Choosing moments to bound the energy of a seven-site cluster with 11 bonds in the extended Hubbard model

The seven sites have one orbital each, and the 11 bonds are 1–2–…–7, 1–4, 1–5, 1–7, 2–7 and 3–6. The Hamiltonian is H = −t Σ hᵢⱼ + U Σ nᵢ↑nᵢ↓ + V Σ (nᵢ − 1)(nⱼ − 1), where hᵢⱼ = Σσ (c†ᵢσ cⱼσ + h.c.) hops along a bond. Here t = −1, U = 8 and V = 3 on the bonds, so energies are in units of |t|.

E₀ is the lowest energy of this finite lattice model with seven electrons. Which of 12 families of constraints raise a lower bound on it most cheaply?

Bounds are rounded outwards (lower ones down, upper ones up). Unless stated otherwise, gaps and percentages come from the printed numbers.

The one-electron levels are −2.414, −1.856, −1, 0.414, 0.678, 1 and 3.177, so seven free electrons leave an open shell, with one in the orbital at 0.414, at a total of −10.13. With the interaction, the best determinant found gives E₀ ≤ −3.196, and a Lanczos vector of spin 1/2 over 1225 determinants gives E₀ ≤ −3.954. Their difference, 0.758, serves as the correlation energy.

A ground state chosen with total Sᶻ = ½ makes the matrix ⟨A†B⟩ positive semidefinite for A, B in any list of operators, and has ⟨A†(Σnᵢ − 7)⟩ = ⟨A†(Sᶻ − ½)⟩ = 0, so the least ⟨H⟩ under these conditions is a lower bound. The first list has 1, cᵢσ, nᵢ, nᵢ↑nᵢ↓, cᵢ↑cᵢ↓, the spins Sᵢ and their adjoints. Averaging over the four permutations of the sites that preserve H leaves 101 unknown moments, and the bound is −9.970. No state has the optimal moments found. They make site 1 empty, single and double with probabilities p₀ = 0.000, p₁ = 1.000 and p₂ = 0.000, for which Cauchy–Schwarz limits √(⟨h₁₂⟩² + ⟨h₁₄⟩² + ⟨h₁₅⟩² + ⟨h₁₇⟩²) to √(8p₁)(√p₀ + √p₂) = 0.00, yet they have √(0.839² + 0.839² + 0.839² + 0.839²) = 1.68.

At site 2 the equations of motion are
  [c₂↑, H] = c₁↑ + c₃↑ + c₇↑ + 8n₂↓c₂↑ + φc₂↑,
  [n₂↓c₂↑, H] = 8n₂↓c₂↑ + φn₂↓c₂↑ + (n₂↓c₁↑ − S⁻₂c₁↓ + c†₁↓c₂↑c₂↓) + (n₂↓c₃↑ − S⁻₂c₃↓ + c†₃↓c₂↑c₂↓) + (n₂↓c₇↑ − S⁻₂c₇↓ + c†₇↓c₂↑c₂↓),
where φ = 3(n₁ − 1) + 3(n₃ − 1) + 3(n₇ − 1) is the potential of the other sites.
They suggest some of these 12 candidates, each taken together with adjoints, spin-rotated images and i ↔ j:
- Hubbard operators: nᵢ↓cᵢ↑ on the 7 sites
- bond hops: c†ᵢσ cⱼσ′ on the 11 bonds
- bond pairs: cᵢσ cⱼσ′ on the 11 bonds
- spin-dressed electrons: Sᶻᵢcⱼ↑ + S⁻ᵢcⱼ↓ on the 11 bonds
- charge-dressed electrons: nᵢcⱼ↑ on the 11 bonds
- pair-dressed holes: c†ⱼ↓cᵢ↑cᵢ↓ on the 11 bonds
- exchange operators: Sᵢ·Sⱼ on the 11 bonds
- spin twists: Sᵢ×Sⱼ on the 11 bonds
- distant spin dressings: Sᶻᵢcₖ↑ + S⁻ᵢcₖ↓ on the 10 pairs i, k two bonds apart
- distant charge dressings: nᵢcₖ↑ on the 10 pairs i, k two bonds apart
- two-site density matrices: ρ ⪰ 0 on the 11 bonds
- three-site density matrices: ρ ⪰ 0 on the 20 connected triples

Each round tries every candidate left. The table gives the share of the remaining gap that it closes, and in brackets the moments that it adds. Of those that close at least 2% and a third of the round's largest share, the best per added moment is kept. A row ends when its family is kept. We stop after six rounds. Figures for sets whose bounds aren't printed use unrounded values.

candidate | round 1 | round 2 | round 3 | round 4 | round 5 | round 6
Hubbard operators | 27% (40)
bond hops | 64% (274) | 52% (262) | 3% (228) | 1% (190) | 1% (143) | 1% (132)
bond pairs | 20% (138) | 0.2% (126) | 0% (126) | <0.1% (110) | <0.1% (90) | 0% (90)
spin-dressed electrons | 0% (205) | 4% (238) | 14% (397) | 33% (465)
charge-dressed electrons | 51% (189) | 62% (219) | 17% (197)
pair-dressed holes | 11% (172) | 1% (216) | 3% (347) | 17% (401) | 11% (529) | 12% (608)
exchange operators | 0% (61) | 0% (61) | 0% (61) | 0% (61) | 0% (44) | 1% (31)
spin twists | 0% (56) | 0% (56) | 0% (56) | 0% (56) | 0.5% (48) | <0.1% (36)
distant spin dressings | 0% (179) | 4% (208) | 12% (320) | 16% (423) | 22% (383)
distant charge dressings | 23% (165) | 65% (191)
two-site density matrices | 12% (20) | 4% (0) | 0.2% (0) | <0.1% (0) | <0.1% (0) | 0% (0)
three-site density matrices | 49% (919) | 38% (879) | 4% (843) | 9% (727) | 6% (574) | 3% (556)

round | added | moments | largest block | seconds for the kept set | E₀ ≥ | gap/correlation energy
1 | Hubbard operators | 141 | 8 | 0.09 | −8.328 | 577%
2 | distant charge dressings | 332 | 12 | 0.2 | −5.487 | 202%
3 | charge-dressed electrons | 529 | 15 | 0.5 | −5.233 | 169%
4 | spin-dressed electrons | 994 | 21 | 2.2 | −4.815 | 114%
5 | distant spin dressings | 1377 | 27 | 4.9 | −4.624 | 88%
6 | pair-dressed holes | 1985 | 33 | 8.7 | −4.543 | 78%

The pair-dressed holes work together with the charge-dressed electrons: they raise the bound by 0.045 in round 3, but by 0.223 in round 4. Once the distant charge dressings are in, the gain from charge-dressed electrons falls from 2.705 to 0.254. Leaving one family out of the final set multiplies its gap by 1.28 (Hubbard operators), 1.42 (distant charge dressings), 1.54 (charge-dressed electrons), 1.59 (spin-dressed electrons), 1.30 (distant spin dressings) and 1.14 (pair-dressed holes).

Here are some uncertified moments of the optima found, beside the symmetry-averaged trial state's. Spin correlations are left out where the energy needn't fix them yet.

moment | round 1 | round 2 | round 6 | trial state
⟨n₁⟩ | 1.014 | 1.006 | 1.002 | 1.027
⟨n₂⟩ | 1.012 | 1.006 | 1.011 | 0.994
⟨n₃⟩ | 0.970 | 0.984 | 0.976 | 0.998
⟨n₁↑n₁↓⟩ | 0.128 | 0.120 | 0.112 | 0.101
⟨n₂↑n₂↓⟩ | 0.164 | 0.099 | 0.113 | 0.094
⟨n₃↑n₃↓⟩ | 0.197 | 0.095 | 0.110 | 0.085
⟨h₁₂⟩ | −0.783 | −0.738 | −0.622 | −0.501
⟨h₂₃⟩ | −0.830 | −0.652 | −0.686 | −0.822
⟨h₂₇⟩ | −1.127 | −0.853 | −0.770 | −0.765
⟨h₃₆⟩ | −0.945 | −0.780 | −0.684 | −0.189
⟨S₁·S₂⟩ | – | – | −0.133 | −0.086
⟨S₂·S₃⟩ | – | – | −0.197 | −0.309
⟨S₂·S₇⟩ | – | – | −0.225 | −0.283
⟨S₃·S₆⟩ | – | – | −0.206 | −0.062

The mean occupations per one-electron orbital, each rounded on its own, are:

level | round 1 | round 2 | round 6 | trial state
−2.414 | 1.990 | 1.849 | 1.808 | 1.776
−1.856 | 1.933 | 1.798 | 1.686 | 1.595
−1.000 | 1.905 | 1.587 | 1.557 | 1.588
0.414 | 0.697 | 0.804 | 0.745 | 0.482
0.678 | 0.405 | 0.515 | 0.634 | 0.973
1.000 | 0.063 | 0.350 | 0.437 | 0.412
3.177 | 0.007 | 0.097 | 0.132 | 0.174

With the multipliers checked in interval arithmetic, the families kept give −4.543 ≤ E₀ ≤ −3.954. For other values of V, here is the bracket with the first list and Hubbard operators, and the share of it that one more family closes.

V | 0 | 1 | 2 | 4 | 8
E₀ ≤ | −2.746 | −3.049 | −3.427 | −6.971 | −33.125
E₀ ≥ | −4.045 | −4.951 | −6.272 | −12.188 | −36.312
bond hops | 1% | 24% | 40% | 60% | 76%
bond pairs | 0% | 0% | 0% | 3% | 9%
spin-dressed electrons | 59% | 39% | 20% | 2% | 5%
charge-dressed electrons | 10% | 35% | 51% | 72% | 85%
pair-dressed holes | 3% | 3% | 1% | 1% | 10%
exchange operators | 0% | 0% | 0% | 0% | 0%
spin twists | 0% | 0% | 0% | 0% | 0%
distant spin dressings | 20% | 16% | 11% | 2% | 2%
distant charge dressings | 1% | 32% | 53% | 74% | 82%
two-site density matrices | 1% | 8% | 7% | 6% | 21%
three-site density matrices | 22% | 36% | 42% | 46% | 85%